Exact dimer ground states of the spin-5/2 sawtooth chain

Each cell n ∈ ℤ has spins aₙ and bₙ of length 5/2 (ħ = 1), in that order. With Tₙ = aₙ + bₙ,

H = D + λV, D = Σₙ 0.5 Tₙ², V = Σₙ aₙ₊₁·Tₙ.

Singlets on these dimers have energy 0. Bracket the range −λ₋ ≤ λ ≤ λ₊ in which no state is lower.

Bounds are rounded outwards (lower ones down, upper ones up). Percentages come from the printed bounds.

If C is a spin, or a sum of spins, outside a dimer of total spin T, and has length at most ℓ, then −r T²/2 ≤ C·T ≤ ℓ T²/2, with r = 1 for ℓ = ½ and ℓ + 1 otherwise, the triplet being the worst case. H ≥ 0 as long as each dimer's term in D pays for its terms in λV.

For λ > 0, the terms of V, grouped by dimer, obey aₙ₊₁·Tₙ ≥ −(7/2) Tₙ²/2, so λ₊ ≥ 2/7. H is also the sum of the translates of

(5/12) T₁² + (1/12) T₂² + λ[a₂·T₁],

which on a₁…b₂ first turns negative at |λ| = 0.2925 for total spin 1, 0.4116 for 2, 0.5490 for 3 and 0.7183 for 4 (and no sooner for any other), so λ₊ ≥ 0.292.

Any state with ⟨λV⟩ < 0 wins once |λ| > ⟨D⟩/|⟨V⟩|. Trial states that gained little or nothing are left out. As a product state that repeats every cell, couple b₁ with a₂ to a singlet, so that ⟨b₁·a₂⟩ = −35/4. Per cell this has ⟨D⟩ = 35/4 and ⟨V⟩ = −35/4, so λ₊ ≤ 1. The best state of a finite run, with singlets elsewhere, gives λ₊ ≤ 0.5119 on a₁…b₂ (total spin 1). Matrix-product states of bond dimension χ give λ₊ ≤ 1.7643/3.4802 ≤ 0.507 (χ = 4), 0.9767/2.3399 ≤ 0.4175 (χ = 8), 0.6577/1.7308 ≤ 0.38 (χ = 16) and 0.6563/1.7323 ≤ 0.3789 (χ = 32). Sharing each term among its copies in a cluster, equally or optimally, gives these lower bounds on λ₊:

best cluster tried of each length | equal shares | optimized | short of 0.3789 by | time
a₁b₁a₂ | 0.285 | 0.285 | 25% | 0.05 s
a₁…b₂ | 0.255 | 0.292 | 23% | 0.1 s
a₁…a₃ | 0.285 | 0.344 | 9.2% | 1 s

So 0.344 ≤ λ₊ ≤ 0.3789. The lower bound comes from the row a₁…a₃, and the upper from the state with χ = 32, by separate certificates that are not printed.

For λ < 0, the terms of −V, grouped by dimer, obey −aₙ₊₁·Tₙ ≥ −(5/2) Tₙ²/2, so λ₋ ≥ 2/5.

As a product state that repeats every cell, point a₁, b₁ up. Per cell this has ⟨D⟩ = 15 and ⟨V⟩ = 25/2, so λ₋ ≤ 6/5. Finite runs give λ₋ ≤ 0.6006 on a₁…b₂ (total spin 1). Matrix-product states give λ₋ ≤ 1.7812/3.0225 ≤ 0.5894 (χ = 4), 0.9533/1.9114 ≤ 0.4988 (χ = 8), 0.5843/1.2286 ≤ 0.4756 (χ = 16) and 0.5851/1.2431 ≤ 0.4707 (χ = 32). Clusters give these lower bounds on λ₋:

best cluster tried of each length | equal shares | optimized | short of 0.4707 by | time
a₁b₁a₂ | 0.3999 | 0.3999 | 15% | 0.03 s
b₁…a₃ | 0.3999 | 0.3999 | 15% | 0.06 s
a₁…a₃ | 0.3999 | 0.424 | 9.9% | 0.9 s

So 0.424 ≤ λ₋ ≤ 0.4707. The lower bound comes from the row a₁…a₃, and the upper from the state with χ = 32, by separate certificates that are not printed.